Casimir bounds for Fe₇Ni₆ as a polyhedron of 6 triangles and 8 quadrilaterals

Sites 1, 2, 3, 7, 8, 9 are Ni²⁺ (s = 1); sites 4, 5, 6, 10, 11, 12, 13 are Fe³⁺ (s = 5/2). H = Σ J Sᵢ·Sⱼ over 25 bonds (model values, cm⁻¹):
J = 30 on 2–11, 8–12
J = 20 on 1–6, 1–13, 2–5, 3–4, 3–10, 4–9, 4–10, 5–8, 6–7, 6–13, 7–13, 9–10, 10–11, 10–12, 11–13, 12–13
J = 10 on 4–5, 5–6, 11–12
J = −4 on 1–2, 2–3, 7–8, 8–9
Bound E₀, the lowest of its 2.0×10⁸ energies, by splitting H into solvable pieces.

Bounds, including those in the coupled state's steps, are rounded outwards (lower ones down, upper ones up). Gaps, the slack and its shares come from the printed numbers.

If H is a sum of pieces, E₀ is at least the sum of their lowest eigenvalues. S(A) sums the spins on the sites A, so S(A)² = Σ s(s+1) + 2Σ Sᵢ·Sⱼ. Two such spins of sizes a and b, coupled to c (written a ⊗ b → c), have S(A)·S(B) = [c(c+1) − a(a+1) − b(b+1)]/2. Images are under the 4 symmetries generated by (1 3)(4 6)(7 9)(10 13) and (1 7)(2 8)(3 9)(11 12).

Minimizing each bond, E₀ ≥ −4×4×1×1 − 10×20×1×(5/2 + 1) − 2×30×1×(5/2 + 1) − 3×10×(5/2)×(5/2 + 1) − 6×20×(5/2)×(5/2 + 1) = −2238.5. That would need S₁₀·S(3,4,9,11,12) = −2×3.5 − 3×8.75 = −33.25, below its minimum −26.25.

A star is a site with some of its neighbours. A linear program shares the couplings among stars:
  10 S₁₀·S(3,4,9,11,12) ≥ −10×(5/2)×(19/2 + 1) = −262.5; likewise S₁₃·S(1,6,7,11,12)
  10 S₄·S(3,5,9,10) ≥ −10×(5/2)×(7 + 1) = −200; likewise S₆·S(1,5,7,13)
  5 S₁₁·S(2,10,12,13) ≥ −5×(5/2)×(17/2 + 1) = −118.75; likewise S₁₂·S(8,10,11,13)
  5 S₁₁·S(2,10,13) ≥ −5×(5/2)×(6 + 1) = −87.5; likewise S₁₂·S(8,10,13)
  10 S₁·S(6,13) ≥ −10×1×(5 + 1) = −60; likewise S₃·S(4,10), S₇·S(6,13) and S₉·S(4,10)
  20 S₂·S(5,11) ≥ −20×1×(5 + 1) = −120; likewise S₈·S(5,12)
  −4 S₁·S₂ ≥ −4×1×1 = −4; likewise S₂·S₃, S₇·S₈ and S₈·S₉
Pairs in several pieces get their full J: 2×10 = 20 on 1–6, 1–13, 4–10; 20 + 2×5 = 30 on 2–11; 10 + 2×5 = 20 on 10–11; 2×5 = 10 on 11–12 (and pairs equivalent by symmetry). So E₀ ≥ −2×262.5 − 2×200 − 2×118.75 − 2×87.5 − 4×60 − 2×120 − 4×4 = −1833.5. No weights do better: ⟨Sᵢ·Sⱼ⟩ = 1 on 1–2; −3.5 on 1–6; −2.5 on 1–13; −3.375 on 2–5; −2.625 on 2–11; −6.625 on 4–5; −6.375 on 4–10; −7.4375 on 10–11; −6.25 on 11–12 (and images) obeys all such inequalities at this energy. But it makes S(10,11,12)² = 26.25 + 2×(−2×7.4375 − 6.25) = −16, below its minimum 0.75.

Adding triangles:
  5 S₅·S(2,4,6) ≥ −5×(5/2)×(6 + 1) = −87.5; likewise S₅·S(4,6,8)
  15 S₁₁·S(2,10,13) ≥ −15×(5/2)×(6 + 1) = −262.5; likewise S₁₂·S(8,10,13)
  10 S₁·S(6,13) ≥ −10×1×(5 + 1) = −60; likewise S₃·S(4,10), S₇·S(6,13) and S₉·S(4,10)
  5 S(1,6,13)² ≥ 0; likewise S(3,4,10)², S(4,9,10)² and S(6,7,13)²
  15 S₂·S(5,11) ≥ −15×1×(5 + 1) = −90; likewise S₈·S(5,12)
  2.5 S(10,11,12)² ≥ 2.5×(1/2)×(3/2) = 1.875; likewise S(11,12,13)²
  −4 S₁·S₂ ≥ −4×1×1 = −4; likewise S₂·S₃, S₇·S₈ and S₈·S₉
Pairs in several pieces get their full J: 2×10 = 20 on 1–6, 1–13, 4–10; 15 + 5 = 20 on 2–5, 10–11; 2×15 = 30 on 2–11; 2×5 = 10 on 4–5, 11–12 (and pairs equivalent by symmetry). Subtract the squares' s(s+1) terms, 55×8.75 + 20×2 = 521.25. So E₀ ≥ −2×87.5 − 2×262.5 − 4×60 − 2×90 + 2×1.875 − 4×4 − 521.25 = −1653.5. Bicliques such as S(1,5)·S(2,6) gain nothing.

Any state's mean energy bounds E₀ from above. A collinear state with 2, 4, 6, 8, 10, 13 down frustrates 1–2, 2–3, 4–10, 6–13, 7–8, 8–9, 11–12 and gives −4×125 − 2×75 − 2×62.5 − 10×50 + 4×4 + 62.5 + 2×125 = −946.5. In a coupled state Sᵢ acts as gᵢS(A) (projection theorem), with g = 1 at first. Joining A to B adds the energy K times the product S(A)·S(B), where K = Σ J gᵢgⱼ over the bonds between them:
  Align S(1,3,5,7,9) to 13/2: g = 2/13 for s = 1 and 5/13 for s = 5/2.
  Align S(4,6) to 5: g = 1/2.
  Align S(8,10,13) to 6: g = 1/6 for s = 1 and 5/12 for s = 5/2.
  S(1,3,5,7,9) with S(4,6), 13/2 ⊗ 5 → 7/2: product (15.75 − 48.75 − 30)/2 = −31.5, K = 4×20×(2/13)×(1/2) + 2×10×(5/13)×(1/2) = 10, energy −315; g scales by (48.75 − 31.5)/15.75 = 23/21 and −2/21.
  S(1,3…7,9) with S₁₁, 7/2 ⊗ 5/2 → 6: product (42 − 15.75 − 8.75)/2 = 8.75, K = 0, energy 0; g scales by (15.75 + 8.75)/42 = 7/12 and 5/12.
  S(1,3…7,9,11) with S₂, 6 ⊗ 1 → 5: product (30 − 42 − 2)/2 = −7, K = −2×4×(23/234) + 20×(115/468) + 30×(5/12) = 1297/78, energy −9079/78; g scales by (42 − 7)/30 = 7/6 and −1/6.
  S(1…7,9,11) with S₁₂, 5 ⊗ 5/2 → 15/2: product (63.75 − 30 − 8.75)/2 = 12.5, K = 10×(35/72) = 175/36, energy 4375/72; g scales by (30 + 12.5)/63.75 = 2/3 and 1/3.
  S(1…7,9,11,12) with S(8,10,13), 15/2 ⊗ 6 → 3/2: product (3.75 − 63.75 − 42)/2 = −51, K > 15.3467, energy < −782.68.
So E₀ ≤ −315 − 9079/78 + 4375/72 − 782.68 < −1153.3, with S = 3/2.

method | certified E₀ | relative gap to −1225.9
25 bonds | ≥ −2238.5 | 83%
+ 145 stars | ≥ −1833.5 | 50%
+ 6 triangles | ≥ −1653.5 | 35%
+ 11 bicliques | ≥ −1653.5 | 35%
+ mixtures of S(A)², S(B)², S(A)·S(B) on pairs, ≤ 6 connected sites, stars or bicliques (0.6 s) | ≥ −1294.8 | 5.6%
SDP, ⟨O†O⟩ ≥ 0 for O linear in the spins (28 moments, <0.1 s) | ≥ −1580.3 | 29%
SDP, O quadratic (881 moments, 1 s) | ≥ −1242.3 | 1.3%
collinear | ≤ −946.5 | 23%
coupled | ≤ −1153.3 | 5.9%
matrix-product state (80 multiplets kept, S = 5/2, 6 s) | ≤ −1225.9 | 0

Uncertified ⟨Sᵢ·Sⱼ⟩, averaged over images, in the matrix-product state (coupled state in brackets): −0.72 (−0.67) on 1–2, −2.19 (−2.42) on 1–6, −1.37 (−1.62) on 1–13, −2.05 (−1.67) on 2–5, −2.88 (−2.88) on 2–11, −5.67 (−6.06) on 4–5, −2.50 (0.46) on 4–10, −6.80 (−6.98) on 10–11, 5.84 (6.08) on 11–12. The last split's slack, −1225.9 + 1653.5 = 427.6, divides among its pieces by how far their means in that state (from unrounded correlations) exceed their minima:
piece | mean | minimum | share with images
5 S(1,6,13)² | 37 | 0 | 35%
10 S₁·S(6,13) | −35.5 | −60 | 23%
2.5 S(10,11,12)² | 27 | 1.875 | 12%
5 S₅·S(2,4,6) | −67 | −87.5 | 10%
15 S₂·S(5,11) | −74 | −90 | 7%
15 S₁₁·S(2,10,13) | −247 | −262.5 | 7%
−4 S₁·S₂ | 2.9 | −4 | 6%